Weighted clusters for the spin-1/2 Heisenberg model on the simplex-decorated diamond lattice, J = (1, 0.5)

Spins 1/2 sit on the infinite diamond lattice with every site replaced by a fully connected group of sites, one for each of its bonds. Its 3D cell has eight sites (A1 to A8), and A4(1,0,0) is A4 shifted by (1,0,0) cells. Each cell's 16 bonds form two symmetry classes:
class 1, J₁ = 1: A1–A2, A1–A6, A1–A8, A2–A6, A2–A8, A3–A4, A3–A5, A3–A7, A4–A5, A4–A7, A5–A7, A6–A8 (making tetrahedra)
class 2, J₂ = 0.5: A1–A3, A2–A4(1,0,0), A5–A8(0,0,1), A6–A7(0,1,0) (making dimers)
H = Σ J Sᵢ·Sⱼ counts each bond once, with ħ = 1. Bound the ground-state energy per site, e.

Bounds are rounded outwards (lower ones down, upper ones up), and a tiny safety margin can shift even round values. Gaps and percentages come from the printed numbers.

Let c₁, c₂ be the means of ⟨S·S⟩ over each class. Then e = 1.5 c₁ + 0.25 c₂. Adding angular momenta shows 3c₁ + c₂ ≥ −3/2 on a four-arm star (A1, A2, A3, A6, A8) and 3c₁ ≥ −3/4 on a triangle (A1, A2, A8). Multiplying by 0.25 and 0.25 and summing gives e ≥ −0.5625.

Any state bounds e from above. These repeat a unit along the given cell vectors, perhaps with commuting or disjoint gates on top, so that interval arithmetic can evaluate them on the infinite lattice.
optimized unit | repeated by | e ≤
eight unentangled spins | (1,0,0) (0,1,0) (0,0,1) | −0.1875 + 10⁻⁶
eight spins with 16 commuting gates exp(−iθSᶻSᶻ), one a bond, in local axes | (1,0,0) (0,1,0) (0,0,1) | −0.375 + 10⁻⁶
one 16-site cluster | (1,0,0) (0,1,2) (0,1,0) | −0.3799
one 8-site cluster joined by two 4-site gates | (1,0,0) (0,1,0) (0,0,1) | −0.3879

For Anderson's cluster bound, spread one cell's total couplings, 12 for c₁ and 2 for c₂, over the matching terms in a cluster, to make an operator W. Averaged over its symmetry copies, ⟨W⟩ = 8e in the ground state, so e ≥ λ/8 for its lowest eigenvalue λ. The weights can be tuned, and other terms added with weights that cancel over equivalent places, since neither changes that average. These are six of 42 clusters tried with tuned weights, each the best trade-off of bound and simplicity in its size range, except III, picked as a weaker contrast:
I, A1 with its four neighbours: A1, A3, A2, A6, A8
II, a class-1 bond with its four neighbours: A1, A2, A6, A8, A3, A4(1,0,0)
III, a class-1 triangle with three of its four neighbours and three further sites: A1, A2, A8, A3, A4(1,0,0), A5(0,0,−1), A7, A7(1,0,0), A7(0,0,−1)
IV, A1 with its four neighbours and six further sites: A1, A3, A2, A6, A8, A4, A5, A7, A4(1,0,0), A5(0,0,−1), A7(0,1,0)
V, A1 with its four neighbours and eight further sites: A1, A3, A2, A6, A8, A4, A5, A7, A4(1,0,0), A5(0,0,−1), A7(0,1,0), A5(1,0,0), A7(1,0,0)
VI, a class-1 bond with its four neighbours and eight further sites: A1, A2, A6, A8, A3, A4(1,0,0), A5(0,0,−1), A7(0,1,0), A4, A3(1,0,0), A5, A7, A5(1,0,0), A7(1,0,0)

The table has certified lower bounds on e, with the number of free weights in brackets. The gap is from a row's best bound to the best trial state's energy, relative to that energy's magnitude, 0.3879.
cluster | sites | bonds by class | equal weights | tuned weights | added pair terms | added four-site terms | gap | seconds
I | 5 | 6+1 | −0.4376 | −0.4161 (1) | none free | none free | 7.3% | <0.1
II | 6 | 6+2 | −0.4376 | −0.4161 (2) | −0.4161 (3) | −0.4161 (8) | 7.3% | 0.1
III | 9 | 6+3 | −0.7631 | −0.4823 (1) | −0.4823 (2) | none free | 24% | 0.1
IV | 11 | 12+4 | −0.4284 | −0.4032 (4) | −0.3992 (8) | −0.3944 (52) | 1.7% | 2
V | 13 | 15+4 | −0.4402 | −0.4018 (11) | −0.3984 (35) | not run | 2.7% | 6
VI | 14 | 18+4 | −0.4322 | −0.3977 (7) | −0.3960 (20) | not run | 2.1% | 3
On IV, tuned weights close 62% of the gap from −0.4284, added pair terms 9.9% and added four-site terms 12%. The 6 sites of II beat the 9 of III by 0.0662.

Number the sites of VI from 1 to 14. Each row's terms share its weight evenly.
for | terms | equal weight | mean in a ground state of that W | tuned weight
c₁ | 1–2 | 2/3 | −0.639 | 1.638
c₁ | 1–3, 1–4, 2–3, 2–4 | 8/3 | −0.017 | 6.147
c₁ | 3–4 | 2/3 | −0.317 | 1.405
c₁ | 5–9, 6–10 | 4/3 | −0.230 | 0.696
c₁ | 5–11, 5–12, 6–13, 6–14 | 8/3 | −0.230 | 1.391
c₁ | 9–11, 9–12, 10–13, 10–14 | 8/3 | −0.250 | 0.482
c₁ | 11–12, 13–14 | 4/3 | −0.250 | 0.241
c₂ | 1–5, 2–6 | 1 | −0.221 | 1.393
c₂ | 3–8, 4–7 | 1 | −0.635 | 0.607
Equal weights let c₁ be −0.639 on 1–2 but −0.017 on the equivalent 1–3. Tuning gives these two terms the weights 1.6 and 1.5, and both means become −0.227 in a mixture of the tuned W's lowest states. For total Sᶻ = 0, 1, 2, 3, 4, W's lowest levels are −3.1817, −3.1805, −3.1773, −3.1756, −2.5653, and no other sector goes below the least of them. With these rounded weights, interval Cholesky factorization proves W ≥ −3.1817, so e ≥ −0.3978. The table's −0.3977 comes from a separate certificate, with the weights tuned to seven decimals.

That optimum still tells apart operators that the lattice makes equivalent. Added terms equalize the set below, the best of up to four tried, using two of the 13 further free weights.
added terms | mean beforehand | weight
S·S on 5–6 | −0.051 | 0.053
S·S on 5–7, 5–8, 6–7, 6–8 | −0.061 | 0.033
S·S on 7–8 | −0.227 | −0.086
The nine earlier weights are now 1.561, 6.048, 1.497, 0.715, 1.429, 0.5, 0.25, 1.284, 0.716. With this rounding, W ≥ −3.1692, so e ≥ −0.3962, a gain of 0.0016. The table's −0.3960 comes from a separate certificate, with all 20 free weights tuned to seven decimals.

The best lower bound is the table's entry for IV with added four-site terms, whose certificate isn't printed. So −0.3944 ≤ e ≤ −0.3879, which is 0.2004 to 0.2069 below the unentangled state's −0.1875. Diagonalizing 16 sites with periods (1,0,0) (1,−1,1) (0,1,1) gives an uncertified −0.4047, which the lower bound rules out for the infinite lattice.
uncertified mean | optimum of cluster IV | best trial state | difference × coefficient in e
c₁ | −0.2282 | −0.2407 | −0.0188
c₂ | −0.2084 | −0.1075 | 0.0252
The last column adds up to 0.0064, which differs from cluster IV's gap of 0.0065 owing to rounding.

Retuning cluster V, without added terms, at other values of J₂ gives these bounds, beside its uncertified means:
J₂ | e ≥ | c₁ | c₂
−0.1 | −0.3757 | −0.25 | 0.03
0.1 | −0.3758 | −0.25 | −0.03
0.3 | −0.3831 | −0.24 | −0.12
0.7 | −0.4350 | −0.20 | −0.40
0.9 | −0.4809 | −0.17 | −0.51
1.3 | −0.5949 | −0.13 | −0.61
Used as a trial state at another J₂, the original ground state has energy e + (0.5 c₂)(J₂ − 0.5), which can't be below that row's bound. Since e ≤ −0.3879, J₂ = 0.9 gives c₂ ≥ (−0.4809 + 0.3879)/0.2 ≥ −0.465 and J₂ = 0.1 gives c₂ ≤ (−0.3758 + 0.3879)/(−0.2) ≤ −0.060.